Barta's bound for the Heisenberg model on an 11-site fragment of the body-centred cubic lattice

For 11 spins 1/2, H = Σ Sᵢ·Sⱼ over 16 bonds: 1–5, 1–7, 2–5, 2–6, 2–7, 2–8, 3–6, 3–8, 4–7, 4–8, 5–9, 6–10, 7–9, 7–11, 8–10, 8–11. Bound the lowest energy E with total Sᶻ = 3/2, and the step from E to the lowest energy with Sᶻ = 5/2.

Bounds are rounded outwards (lower ones down, upper ones up) unless marked “about”. Errors and the step's range come from the printed bounds.

Rotating the sublattice {5,6,7,8} by π about z (Marshall) makes every exchange element −1/2, so E ≥ min Hψ/ψ for any ψ > 0 on the 330 configurations with 4 spins down. By Lieb–Mattis the ground state has spin (7 − 4)/2 = 3/2, so E is its energy. If a counts antiparallel bonds, ψ = 1 has Hψ/ψ = 4 − a. As a is at most 16 and averages 16×2×4×7/(11×10) = 448/55, −12 ≤ E ≤ −4.145.

Take ψ = tᵃ with t = 1.28. Exchanging an antiparallel bond's spins adds −½t^(the change in a) to the diagonal energy. The worst configuration at each a:
a | configurations | down spins of the worst | Hψ/ψ
16 | 1 | {5,6,7,8} | −4 − ½(4t⁻³ + 10t⁻⁵ + 2t⁻⁷) ≥ −6.587
13 | 4 | {3,5,7,8} | −2.5 − ½(t³ + t⁻¹ + 6t⁻³ + 5t⁻⁵) ≥ −6.098
12 | 2 | {1,6,8,9} | −2 − ½(2t + 3t⁻¹ + 5t⁻³ + 2t⁻⁵) ≥ −5.936
11 | 20 | {2,5,7,8} | −1.5 − ½(t⁵ + 4t⁻¹ + 6t⁻³) ≥ −6.211
10 | 43 | {1,2,7,8} | −1 − ½(t³ + 3t + 4t⁻¹ + 2t⁻³) ≥ −6.008
9 | 50 | {2,5,6,7} | −0.5 − ½(t⁷ + 2t + 4t⁻¹ + 2t⁻³) ≥ −6.635
8 | 91 | {2,4,6,7} | −½(3t³ + 5t) ≥ −6.346
7 | 76 | {1,3,4,7} | 0.5 − ½(3t³ + 4t) ≥ −5.206
6 | 23 | {1,2,5,6} | 1 − ½(t⁵ + 3t³ + 2t) ≥ −5.144
5 | 18 | {1,4,7,11} | 1.5 − ½(t⁵ + 4t³) ≥ −4.413
4 | 2 | {1,5,7,9} | 2 − ½(t³ + 3t) ≥ −0.969
So E ≥ −6.635. Raising t worsens the row a = 9, and lowering it a = 16. Numerically, those values of a hold 6.1% and 40% of the true state's weight.

For comparison, H is the sum of the stars of 3 and 5 bonds around {5,6,7,8}, with the minima −(3 + 2)/4 and −(5 + 2)/4, so E ≥ −2×1.25 − 2×1.75 = −6.

The eigenvector certifies −5.79010 ≤ E ≤ −5.79009. Barta's and Rayleigh's bounds, each optimized, with parameters counted after symmetry and errors relative to that upper end:
  tᵃ (1 parameter): −6.606 (14%) and −5.446 (5.9%)
  a factor per bond and site (9 parameters): −6.018 (3.9%) and −5.652 (2.4%)
  + pairs at distance 2 (17 parameters): −5.920 (2.2%) and −5.759 (0.54%)
  + all pairs (17 parameters): −5.920 (2.2%) and −5.759 (0.54%)
Rayleigh's best t is about 1.460, and at its unrounded value Barta's bound is about −10.7.

With 3 spins down, such functions give [−4.481, −4.298]. So by them alone the step lies between −4.481 + 5.759 = 1.278 and −4.298 + 5.92 = 1.622. That sector's eigenvector certifies [−4.31739, −4.31738], and the two eigenvectors narrow the difference to [1.4727, 1.47272].